Density-matrix conditions for 2-pyrone in the Hubbard model

The molecule is C₅H₄O₂, with the SMILES O=C1C=CC=CO1. Its seven heavy atoms, numbered in that order, have one π orbital each, and the seven bonds are 1–2–…–7 and 2–7. The Hamiltonian is H = −t Σ hᵢⱼ + Σ εᵢnᵢ + U Σ nᵢ↑nᵢ↓, where hᵢⱼ = Σσ (c†ᵢσ cⱼσ + h.c.) hops along a bond. Here t = 1 and U = 1.5, so energies are in units of t. The site energy εᵢ is −1 on oxygen 1, −2.75 on oxygen 7, and 0 elsewhere.

We bound E₀, the lowest energy of this finite lattice model with eight π electrons and any spin, by minimizing ⟨H⟩ under conditions that every two-electron density matrix obeys. The dual solutions are verified in interval arithmetic.

Bounds are rounded outwards (lower ones down, upper ones up). Gaps, gains and their percentages come from the printed numbers.

The Hückel levels are −3.445, −1.715, −1.487, −0.660, 0.545, 1.139 and 1.873, so eight free electrons close a shell below a gap of 1.205. The best determinant found gives E₀ ≤ −10.8371 and a Lanczos vector of spin 0 over 1225 determinants gives E₀ ≤ −11.0512, a correlation energy of 0.2141.

Averaged over spin rotations, the one- and two-electron density matrices have 665 distinct entries, which fix ⟨H⟩ and are tied by ⟨Σnᵢ⟩ = 8 and ⟨c†c(Σnᵢ − 8)⟩ = 0. Condition D asks for ⟨A†A⟩ ≥ 0 for every combination A of products cc, which gives blocks of 28 singlet and 21 triplet pairs. Alone, it lets all 28 electron pairs take the ground state of two electrons with the one-body terms divided by 7. That energy is at least −0.7847 for a singlet and −0.7372 for a triplet, so E₀ ≥ 28×(−0.7847) = −21.9716. This puts 6.41 electrons in one orbital.

Q does the same for c†c†, and G for c†c less a constant, with 49 charge and 49 spin operators. T1 and T2 ask for ⟨A†A + AA†⟩ ≥ 0 with A made of ccc or of c†cc, in which three-electron terms cancel; T2 has 343 spin-½ and 147 spin-3/2 operators.

conditions | largest block | seconds | E₀ ≥ | gap/correlation energy
DQ | 28 | 0.7 | −11.420 | 172%
DG | 49 | 1.3 | −11.1107 | 28%
DQG | 49 | 1.5 | −11.0779 | 12%
DQG + T1 | 112 | 3.5 | −11.0576 | 3.0%
DQG + T2 terms within a bond | 49 | 1.6 | −11.0779 | 12%
DQG + T2 terms on any two atoms | 133 | 2.7 | −11.0686 | 8.1%
DQG + T1 + T2 | 343 | 37 | −11.0529 | 0.79%

The optima found violate the missing conditions by these lowest eigenvalues, for A with a unit vector of coefficients over distinct products of spin orbitals.

optimum | Q (singlet, triplet) | G (charge, spin) | T1 (spin ½, 3/2) | T2 (spin ½, 3/2)
D | −2.9, −2.9 | −8.8, −19 | −3.0, −3.0 | −19, −19
DQ | imposed | −0.12, −0.12 | −0.047, −0.023 | −0.18, −0.12
DG | −0.029, −0.0042 | imposed | −0.026, −0.0062 | −0.033, −0.013
DQG | imposed | imposed | −0.0047, −0.0041 | −0.0089, −0.0052
DQG + T1 | imposed | imposed | imposed | −0.0015, −0.00089

A most violated T2 operator at the DQG optimum has 2%, 46% and 52% of its weight on one, two and three atoms. Of the 0.0250 that T1 and T2 gain together, T1 alone brings 81% and T2 within bonds 0%. Taking one block out of DQG lowers its unrounded bound by 0.093 for G's spin block, 0.026 for G's charge block, 0.021 for Q's singlets, 0.011 for D's singlets and 0.002 for Q's triplets, and by under 0.001 for D's triplets. Some of the uncertified optimal moments compare with the trial state's as follows.

moment | DQ | DQG | all five | trial state
⟨n₁⟩ | 1.448 | 1.523 | 1.527 | 1.528
⟨n₂⟩ | 0.892 | 0.856 | 0.851 | 0.851
⟨n₃⟩ | 1.014 | 1.017 | 1.016 | 1.016
⟨n₄⟩ | 0.951 | 0.938 | 0.937 | 0.937
⟨n₅⟩ | 1.030 | 1.029 | 1.031 | 1.031
⟨n₁↑n₁↓⟩ | 0.454 | 0.548 | 0.556 | 0.557
⟨n₂↑n₂↓⟩ | 0.093 | 0.142 | 0.145 | 0.145
⟨n₃↑n₃↓⟩ | 0.144 | 0.195 | 0.202 | 0.203
⟨n₄↑n₄↓⟩ | 0.113 | 0.161 | 0.167 | 0.168
⟨n₅↑n₅↓⟩ | 0.150 | 0.207 | 0.213 | 0.213
⟨h₁₂⟩ | 1.413 | 1.372 | 1.380 | 1.381
⟨h₂₃⟩ | 0.933 | 0.997 | 0.988 | 0.988
⟨h₂₇⟩ | 0.737 | 0.777 | 0.782 | 0.782
⟨h₃₄⟩ | 1.479 | 1.451 | 1.468 | 1.469
⟨h₄₅⟩ | 1.010 | 1.076 | 1.067 | 1.066
⟨S₁·S₂⟩ | −0.410 | −0.230 | −0.227 | −0.226
⟨S₂·S₃⟩ | −0.172 | −0.130 | −0.118 | −0.118
⟨S₂·S₇⟩ | −0.076 | −0.063 | −0.062 | −0.062
⟨S₃·S₄⟩ | −0.454 | −0.286 | −0.287 | −0.287
natural occupation 3 | 1.954 | 1.968 | 1.971 | 1.971
natural occupation 4 | 1.954 | 1.948 | 1.954 | 1.955
natural occupation 5 | 0.046 | 0.054 | 0.046 | 0.045
natural occupation 6 | 0.046 | 0.031 | 0.030 | 0.029

As the electron number N varies, the first three rungs give these lower bounds.

N | best determinant | trial spin | E₀ ≤ | DQ | DG | DQG | last gap/correlation energy
6 | −10.989 | 0 | −11.212 | −11.509 | −11.246 | −11.237 | 11%
7 | −11.119 | 1/2 | −11.298 | −11.681 | −11.395 | −11.356 | 32%
8 | −10.8371 | 0 | −11.0512 | −11.420 | −11.1107 | −11.0779 | 12%
9 | −9.554 | 1/2 | −9.721 | −10.015 | −9.852 | −9.768 | 28%
10 | −7.918 | 0 | −8.108 | −8.288 | −8.228 | −8.121 | 6.8%